Raising a 2-RDM bound without knowing the answer: 9 electrons in 7 orbitals of the methylthiyl radical with its C–S bond stretched to 3.65 Å

The methylthiyl radical (CH₃S, SMILES C[S]), with its C–S bond stretched from 1.79 to 3.65 Å. Its heavy atoms lie along y. Bond lengths in Å: C–H3 1.09. We keep 9 electrons in 7 atom-centred combinations of ROHF/6-31G* orbitals of the doublet, and freeze the other 16. They are 1 = s(S), 2 = sp(C→H3), 3 = s(H3), 4 = px(S), 5 = p(C→S), 6 = p(S→C), 7 = pz(S).

H = Σ h_pq E_pq + ½ Σ (pq|rs)(E_pq E_rs − δ_qr E_ps), where E_pq = a_p†a_q + b_p†b_q, and a and b annihilate up and down electrons. Our bounds are for this finite model, defined by these rounded integrals, with h_pq = h_qp, (pq|rs) = (qp|rs) = (rs|pq) and all others zero. Repulsion integrals under 2 were replaced by their mean field. All energies are in millihartree.
h11 = −3509, h22 = −2341, h33 = −1968, h44 = −2926, h55 = −2234, h66 = −2913, h77 = −2954, h12 = 2, h13 = −3, h14 = 2, h15 = −1, h16 = −89, h17 = 3, h23 = −434, h24 = 1, h25 = −94, h26 = 6, h27 = 2, h34 = −1, h35 = 18, h36 = −2, h37 = −1, h56 = 24, h67 = 1
(11|11) = 522, (11|22) = 140, (11|33) = 124, (11|44) = 469, (11|55) = 156, (11|66) = 454, (11|77) = 476, (22|22) = 805, (22|33) = 500, (22|44) = 140, (22|55) = 582, (22|66) = 160, (22|77) = 140, (33|33) = 825, (33|44) = 124, (33|55) = 362, (33|66) = 136, (33|77) = 124, (44|44) = 464, (44|55) = 155, (44|66) = 402, (44|77) = 417, (55|55) = 591, (55|66) = 180, (55|77) = 155, (66|66) = 444, (66|77) = 407, (77|77) = 476
(14|14) = 102, (16|16) = 95, (17|17) = 104, (23|23) = 14, (25|25) = 60, (35|35) = 6, (46|46) = 25, (47|47) = 26, (56|56) = 3, (67|67) = 25
(11|16) = −11, (11|25) = 7, (11|35) = 4, (11|56) = −9, (22|15) = −4, (22|16) = 21, (22|23) = 10, (22|25) = 3, (22|26) = −2, (22|27) = 2, (22|35) = −2, (22|56) = −21, (33|13) = −2, (33|14) = −2, (33|15) = −2, (33|16) = 16, (33|17) = −4, (33|23) = 26, (33|25) = −6, (33|35) = −25, (33|36) = −5, (33|56) = −7, (33|67) = −2, (44|16) = 2, (44|25) = 7, (44|35) = 4, (44|56) = −6, (55|15) = −4, (55|16) = 26, (55|23) = −9, (55|25) = 15, (55|26) = −2, (55|35) = 9, (55|56) = −14, (66|16) = 14, (66|25) = 9, (66|35) = 5, (66|56) = −5, (77|16) = 2, (77|25) = 7, (77|35) = 4, (77|56) = −6
(14|46) = 4, (15|16) = −4, (16|25) = 2, (16|56) = 3, (17|67) = 4, (23|35) = −3, (25|26) = −5, (25|35) = 2, (25|56) = 2

We want a good lower bound on the energy E of the lowest doublet, and will compare with a trial state only at the end. The variational 2-RDM (two-electron reduced density matrix) lower bound, or bootstrap, is a semidefinite program. Its unknowns are the one- and two-body moments (expectation values), and it minimizes ⟨H⟩ under conditions that the true state meets. The moments that it finds, the minimizer, need not be those of any state. They can be taken real, and averaged over spin rotations. For an open shell, averaging over rotations makes the program smaller but the bound weaker. We start with the sum rules ⟨N⟩ = 9, ⟨E_pq N⟩ = 9⟨E_pq⟩ and ⟨S²⟩ = ¾, and with ⟨O†O⟩ ≥ 0 for every O that removes two electrons (the P condition), adds two (Q) or moves one (G). At each step we try further conditions, going on to larger ones, up to a limit, if none gains much. We shortlist them by their results, and from that list keep the cheapest that gains at least two thirds as much as the best.

For orbital 1, say, α1 = a1†a1, β1 = b1†b1, α1′ = 1 − α1, n1 = E11, m1 = 2 − n1, q1 = n1 − 1, S1 is its spin, and s1 projects on single occupation. Numbers are computed in floating point unless they are called proved. Proved bounds are rounded outwards. Unproved energies and gains can be off by 1 in their last digit, as we round them so that they add up. Working uses the printed numbers, an expectation value given without working uses the unrounded moments, and a 0 may be a small number rounded.

Step 1. P, Q and G give −15737.854. We show a few of the moments, rounded, in units of 10⁻⁴.
moment | meaning | minimizer
q2 | excess electrons in sp(C→H3) | 1044
q3 | excess electrons in s(H3) | −1011
q5 | excess electrons in p(C→S) | −656
q2q3 | excess electrons in sp(C→H3) times excess electrons in s(H3) | −4055
q5q6 | excess electrons in p(C→S) times excess electrons in p(S→C) | −836
q2q5 | excess electrons in sp(C→H3) times excess electrons in p(C→S) | −271
S5·S6 | spin correlation of p(C→S) and p(S→C) | −6583
S2·S3 | spin correlation of sp(C→H3) and s(H3) | −4396
S5·S7 | spin correlation of p(C→S) and pz(S) | −2309
E32 | an electron from sp(C→H3) to s(H3) | 9674
E65 | an electron from p(C→S) to p(S→C) | 4951
E32² | a pair from sp(C→H3) to s(H3) | 3915

Erdahl's T1 condition is ⟨O†O + OO†⟩ ≥ 0 for any sum O of products of three annihilators. The three-body terms cancel. T2 is like T1, but for products of a creator followed by two annihilators. The negative eigenvalues of the whole T1 matrix, over spin orbitals, add up to −2178 in those units, with most weight on products of the orbitals 567 (44%), 235 (12%), 236 (8%) and 677 (5%). Those of T2 add up to −11869, led by 6†56 (12%), 6†67 (12%), 5†56 (9%) and 7†56 (8%).

To find the numbered tests, we scan thousands of simple inequalities at the minimizer, and pick a few that it breaks, favouring short ones with a large estimated gain.

(1) X = α2 + β2 + α3 + β3 + β5 − 2 takes integer values, so X(X − 1) ≥ 0.
⟨½X(X − 1)⟩ = ⟨3 − 2 α2 − 2 β2 − 2 α3 − 2 β3 − 2 β5 + α2β2 + α2α3 + β2α3 + α2β3 + β2β3 + α2β5 + β2β5 + α3β3 + α3β5 + β3β5⟩ = 30000 − 2(5522) − 2(5522) − 2(4495) − 2(4495) − 2(4672) + 2579 + 29 + 2960 + 2960 + 29 + 2391 + 2668 + 1530 + 2276 + 1976 = −14, which is impossible.

(2) W = S5·S6 − S6·S7 vanishes unless p(S→C) has an unpaired electron. If only orbital 5 has one too, W ≥ −¾, and if only 7 has, W ≥ −¼. If both have, W is 0 in the quartet and ±½√3 in the doublets. So, rounding down, W ≥ −⅞ s6.
⟨⅞ s6 + S5·S6 − S6·S7⟩ = ⅞(9133) + (−6583) − 2109 ≈ −701, which is impossible.

T2′ extends T2 by letting each of its two squares add its own single annihilators, on any of the same orbitals, to O. Braces limit O to some orbitals. Three sets in braces give the orbitals for each of O's three factors. We can ask that a few orbitals have a positive reduced density matrix, with only the electron numbers and spins that the other orbitals can complete. Its higher moments are new unknowns, shared with any other condition on those orbitals. A triangle inequality says that the probabilities of an occupation pattern on three spin orbitals and of its opposite have a nonnegative sum.
A condition's cost is its number of Lagrange multipliers: one for an equation or inequality, and r(r + 1)/2 for each spin block with r rows, which makes 3724 for P, Q and G. Its least eigenvalue is that of its matrix at the current minimizer, in the moments' units, with a row for each distinct product of operators. Its gain is the rise in the bound when we add it and solve again. A density matrix has a row for each allowed state. Higher moments are chosen to make the least eigenvalue as large as possible, even where kept conditions share them.
To search for good orbitals for a type of condition, we estimate the gains of many choices, solve with up to three of the most promising, and list the best. Other candidates may just take the orbitals of a numbered test. In all we solve with 13 conditions, and list 7.
condition | cost | least eigenvalue | gain
(2) alone | 1 | – | 0.339
T2′ on {1,2} | 81 | 2.0 | 0.000
density matrix of {2,3,5} | 104 | −2.9 | 2.437
(1) for every choice of orbitals | 105 | – | 0.552
density matrices of {2,3,5}, {2,3,6} and {5,6,7} | 312 | −57 | 3.540
T1 on {2,5}{3,5,6}{2,3,5,7} | 423 | −479 | 3.550
all triangle inequalities | 728 | −25 | 0.458
We keep the density matrix of {2,3,5}, and the bound rises to −15735.417.

Step 2. From here on we mostly pick moments that have changed a lot, or that a test below depends on.
moment | meaning | last minimizer | minimizer
S2·S5 | spin correlation of sp(C→H3) and p(C→S) | 415 | 260
S3·S5 | spin correlation of s(H3) and p(C→S) | −450 | −279
S5·S6 | spin correlation of p(C→S) and p(S→C) | −6583 | −6668
S5·S7 | spin correlation of p(C→S) and pz(S) | −2309 | −2323
E32 | an electron from sp(C→H3) to s(H3) | 9674 | 9698

The negative eigenvalues of T1 add up to −2099, led by 567 (48%), 235 (11%), 236 (10%) and 237 (4%). Those of T2 add up to −11145, led by 6†56 (13%), 6†67 (13%), 5†56 (9%) and 7†56 (9%).

(3) W = 8 S5·S6 + 3 S5·S7 vanishes unless p(C→S) has an unpaired electron. If only orbital 6 has one too, W ≥ −6, and if only 7 has, W ≥ −9/4. If both have, W is 11/4 in the quartet and −25/4 or ¾ in the doublets. So W ≥ −(25/4) s5.
⟨(25/4) s5 + 8 S5·S6 + 3 S5·S7⟩ = (25/4)(9201) + 8(−6668) + 3(−2323) ≈ −2807, which is impossible.

(4) This tests the spins and occupations of p(C→S), p(S→C) and pz(S) with the T2 operators u = b6†a5a6 and v = b7†a5a7, writing (u,v) for ⟨u†v + vu†⟩.
(u,u) = ⟨α5α6β6′ + α5′α6′β6⟩ = ⟨β6 + α5α6 − α5β6 − α6β6⟩ = 5258 + 93 − 4538 − 652 = 161
(v,v) = ⟨α5α7β7′ + α5′α7′β7⟩ = ⟨β7 + α5α7 − α5β7 − α7β7⟩ = 5059 + 1631 − 3180 − 121 = 3389
(u,v) = ⟨−a6†b7†b6a7⟩ = 1409
For O = 3u − v, (O,O) = 9(161) + 3389 − 6(1409) = −3616, which is impossible.

Doublet or quartet limits O to that spin.
We solve with 15 conditions, and list 10.
condition | cost | least eigenvalue | gain
(3) alone | 1 | – | 0.210
T2 on {6,7}†{5}{6,7} | 46 | −458 | 0.666
(3) for every choice of orbitals | 210 | – | 0.210
quartet T2 on {2,5,6,7} | 300 | −402 | 0.710
density matrices of {2,3,6}, {2,3,7}, {3,5,6} and {5,6,7} | 416 | −58 | 1.194
T1 on {2,5}{3,5,6}{2,3,5,7} | 423 | −469 | 1.160
T2 on {5,6,7} | 423 | −742 | 0.710
all triangle inequalities | 728 | 0 | 0.000
density matrix of {4,5,6,7} | 847 | −17 | 2.483
T1 on {2,3,5,6,7} | 875 | −477 | 1.220
The last addition has cut the gain of all triangle inequalities from 0.458 to 0.000. We keep the density matrix of {4,5,6,7}, and the bound rises to −15732.934.

Step 3.
moment | meaning | last minimizer | minimizer
m4 | holes in px(S) | 129 | 26
S5·S6 | spin correlation of p(C→S) and p(S→C) | −6668 | −5543
S5·S7 | spin correlation of p(C→S) and pz(S) | −2323 | −3518
E32 | an electron from sp(C→H3) to s(H3) | 9698 | 9717
E63 | an electron from s(H3) to p(S→C) | −217 | −118

The negative eigenvalues of T1 add up to −678, led by 236 (23%), 235 (15%), 237 (11%) and 266 (5%). Those of T2 add up to −2926, led by 6†23 (6%), 5†23 (5%), 2†26 (4%) and 2†25 (4%).

We solve with 22 conditions, and list 11.
condition | cost | least eigenvalue | gain
T1 on {2,3,5,6} | 220 | −40 | 0.170
density matrices of {2,3,6}, {2,3,7} and {2,5,6} | 312 | −4.2 | 0.143
T2′ on {2,3,6} | 606 | −33 | 0.013
T1 on {3,5,6}{2,3,5,6}{2,5,6,7} | 685 | −61 | 0.247
all triangle inequalities | 728 | −5.4 | 0.001
T1 on {2,3,5,6,7} | 875 | −63 | 0.248
quartet T2 on {2,3,5,6,7} | 1275 | −75 | 0.195
quartet T2 on {2,3,5}†{1,3,4,5,6,7}{2,3,4,5,6,7} | 2016 | −64 | 0.206
T1 on {1,2,3,5,6,7} | 2695 | −63 | 0.350
T2′ on {2,3,5,6} | 2928 | −107 | 0.262
all of T1 | 6958 | −64 | 0.444
We keep T1 on {1,2,3,5,6,7}, and the bound rises to −15732.584.

We stop here, as the conditions' gains have become small next to their total so far.

How much is still missing? The bound has risen by 5.270, while the sum of T2's negative eigenvalues, in units of 10⁻⁴, has gone from −11869 to −650. But that sum can't see what T2 itself misses, so a small one doesn't mean a small gap. To know, we need an upper bound.
A configuration lists the number of electrons in each orbital. The upper bound comes from a trial state, here the lowest doublet eigenvector, at −15732.187. Its main configurations, with their weights rounded down, are 2112111 54.1%, 2202111 23.2%, 2022111 14.9%, 2112021 3.0%, 2202021 1.9%, 2112201 0.79%. So the gap was 5.667 and is now 0.397, with 93% of it closed.

These three additions cost 3646. Leaving out each addition in turn would lose 0.052, 1.502 and 0.350. For comparison, P, Q and G would leave 1.718 with all of T1 at a cost of 6958, or 0.161 with all of T2′ at a cost of 74781.

For the member of the multiplet with Sz = S, which S₊ annihilates, instead of the average over rotations, P, Q and G alone would cost 10675 and leave an energy gap of 2.579.

For the conditions that we kept, the Lagrange multipliers write H as a constant plus terms with nonnegative expectation values (a sum-of-squares certificate, too long to print). Rounding them and the trial state, checking in exact arithmetic and rounding the result outwards proves −15732.585 ≤ E ≤ −15732.187.
Evaluating the certificate in the trial state shows where the remaining gap is, rounded so as to add up: 0.001 in P, 0.073 in Q, 0.207 in G, 0.012 in the density matrix of {2,3,5}, 0.041 in the density matrix of {4,5,6,7} and 0.063 in T1 on {1,2,3,5,6,7}.